Delsarte–Yudin and Cohn–Woo three-point bounds for 33 axes on ℝP⁴ with the softened repulsion 1/(r² + 0.2)²

N = 33 undirected axes in ℝ⁵ act as classical particles. Two at an angle θ have the distance r = sin θ. The energy E sums 1/(r² + 0.2)² over all 528 pairs, and E₀ is its minimum.

Bounds are rounded outwards (lower ones down, upper ones up). The percentages that pairs and triples leave or close come from the printed bounds.

With t = cos²θ, a pair has f(t) = 1/(1.2 − t)². The zonal polynomials of ℝP⁴ are P₁ = (5t − 1)/4, P₂ = (21t² − 14t + 1)/8, P₃ = (429t³ − 495t² + 135t − 5)/64, P₄ = (2431t⁴ − 4004t³ + 2002t² − 308t + 7)/128, … By the addition theorem, each structure factor S_k = 1 + (2/33) Σ_pairs P_k(t) is a sum of squares. For h = Σ c_k P_k,
E = 544.5 c₀ − 16.5 h(1) + Σ_pairs (f − h) + 16.5 Σ_(k≥1) c_k S_k,
so E₀ ≥ 544.5 c₀ − 16.5 h(1) if h ≤ f and c₁, c₂, … ≥ 0.

Where should h touch f? The uniform moments are ⟨t^j⟩ = 1/5, 3/35, 1/21, … If S₁ to S_m vanished, a particle's 32 partners would have Σ t^j = 33⟨t^j⟩ − 1 = 28/5, 64/35, 4/7, … up to j = m. Rule m, the Gauss or Radau quadrature for these sums, puts w partners at each root t of a polynomial. As f's derivatives are nonnegative, its Hermite interpolant there is an h ≤ f. Each has c_k ≥ 0, and proves E₀ ≥ 16.5 Σ w f. The last column is the rule's own 1 + Σ w P_(m+1)(t), which no real configuration can make negative. All entries are calculated from the unrounded t and w.
m | polynomial | t (w) | f(t) | lower bound | S_(m+1)
1 | 40t − 7 | 7/40 (32) | 0.9518 | 502.5 | −2.2
2 | t(49t − 16) | 0 (14.85), 0.327 (17.15) | 0.6944, 1.311 | 541.05 | 0.17
At m = 3, 189t² − 56t − 1 has a root outside (0, 1). Rule 2 has S₄ = 2.9, S₅ = −0.34, S₆ = 1.2, S₇ = 1.2, S₈ = 1.1. Imposing S_k ≥ 0 up to k = 14 gives 541.79.

For an explicit h of degree 2, round the nodes to 0, 0.3, 0.3 (doubled where h is tangent). Calculated unrounded and shown to 5 decimals, f's divided differences are
order 0: 0.69444, 1.23457, 1.23457
order 1: 1.80041, 2.74348
order 2: 3.14358
h = 0.69444 + 1.80041t + 3.14358t(t − 0.3)
= 0.69444 + 0.85734t + 3.14358t²
= 1.13536 + 2.36244 P₁ + 1.19755 P₂.
Here f − h = t(t − 0.3)² f⁽³⁾(ξ)/6 ≥ 0, h(1) = 4.6954 and E₀ ≥ 540.7.

Could real particles follow rule 2? Call its shells A, B. The polynomials ℓ_a = Σ ℓ_ak P_k that are 1 on shell a and 0 on the others are 0.3875 − 2.45 P₁, 0.6125 + 2.45 P₁. Sums of their products would be uniform averages, so a pair in shell c, at t, would carry 33 Σ ℓ_ak ℓ_bk P_k(t)/n_k − ℓ_a(1)δ_bc − ℓ_b(1)δ_ac triangles with the other sides a and b, where n_k = 1, 14 counts harmonics. The table uses the unrounded t and ℓ.
ab on c | Gram determinant (best signs) | count
AA on A | 1 | 5.543
AB on A | 0.673 | 8.307
BB on A | 0.347 | 8.843
AA on B | 0.673 | 7.193
AB on B | 0.347 | 7.657
BB on B | 0.394 | 8.493
The counts aren't all integers.

For three distinct particles x, y, z let u = x·y, v = x·z, p = y·z − uv and q = (1 − u²)(1 − v²). The zonal polynomials of the azimuths about x become Q₀ = 1, Q₁ = p, Q₂ = (4p² − q)/3, Q₃ = 2p³ − pq, Q₄ = (16p⁴ − 12p²q + q²)/5, Q₅ = (16p⁵ − 16p³q + 3pq²)/3, … Averaged over triples, for i, j of the parity of k, M_k[i, j] = 31⟨u^i v^j Q_k⟩ + ⟨u^(i+j) (1 − u²)^k⟩ is positive semidefinite, by the same addition theorem, and the Gram determinant requires q ≥ p². A semidefinite program adds this up to total degree D, and interval arithmetic verifies its bound.
D | moments | nearest shells t (w) with w > 0.06, uncertified | lower bound | seconds
8 | 14 | 0.01 (15.6), 0.33 (16.4) | no gain | 0.1
12 | 33 | 0.01 (15.6), 0.33 (16.4) | no gain | 0.3
16 | 63 | 0 (9.8), 0.03 (5.7), 0.15 (1.1), 0.34 (15.4) | 542.47 | 1.3
20 | 107 | 0.0005 (10.1), 0.02 (3.9), 0.08 (2.6), 0.33 (10.8), 0.36 (4.7) | 542.63 | 3.2
24 | 168 | 0.004 (13.3), 0.09 (3.5), 0.34 (15.2) | 542.66 | 37

The best of 1000 numerical descents has, numerically, 4 kinds of site (12 + 12 + 6 + 3), with t from 0 to 0.409. Its verified energy gives 542.66 ≤ E₀ ≤ 544.44. Random positions average 693.6, so the correlation energy (the amount that the upper bound saves) is 149.2. Pairs alone leave 1.8% of the correlation energy. Triples close 0% of that at D = 8, 0% at D = 12, 25.7% at D = 16, 31.7% at D = 20 and 32.8% at D = 24, leaving 1.2%.

At D = 16 the gain over pairs (uncertified) falls to 65% without q ≥ p², 94% without M₀, 39% without M₁, 59% without M₂, 46% without M₃, 32% without M₄ and 88% without M₅. These tests don't cover the other constraints. At D = 24, S₁ to S₆ are 0, 0.0015, 0.33, 2.5, 0.17, 0.89 in the relaxed optimum (where 0 means under 10⁻⁴) and 1.5×10⁻⁵, 0.013, 0.41, 2.4, 0.16, 1.1 in the trial. On the trial, the certificate's slack comes from penalized triangles (43%), M₄ (19%), M₂ (12%), M₅ (9%), M₃ (8%) and smaller terms (9%). No pair's slack can exceed the gap, so interval bounds on it show that a ground state has every r ≥ 0.13.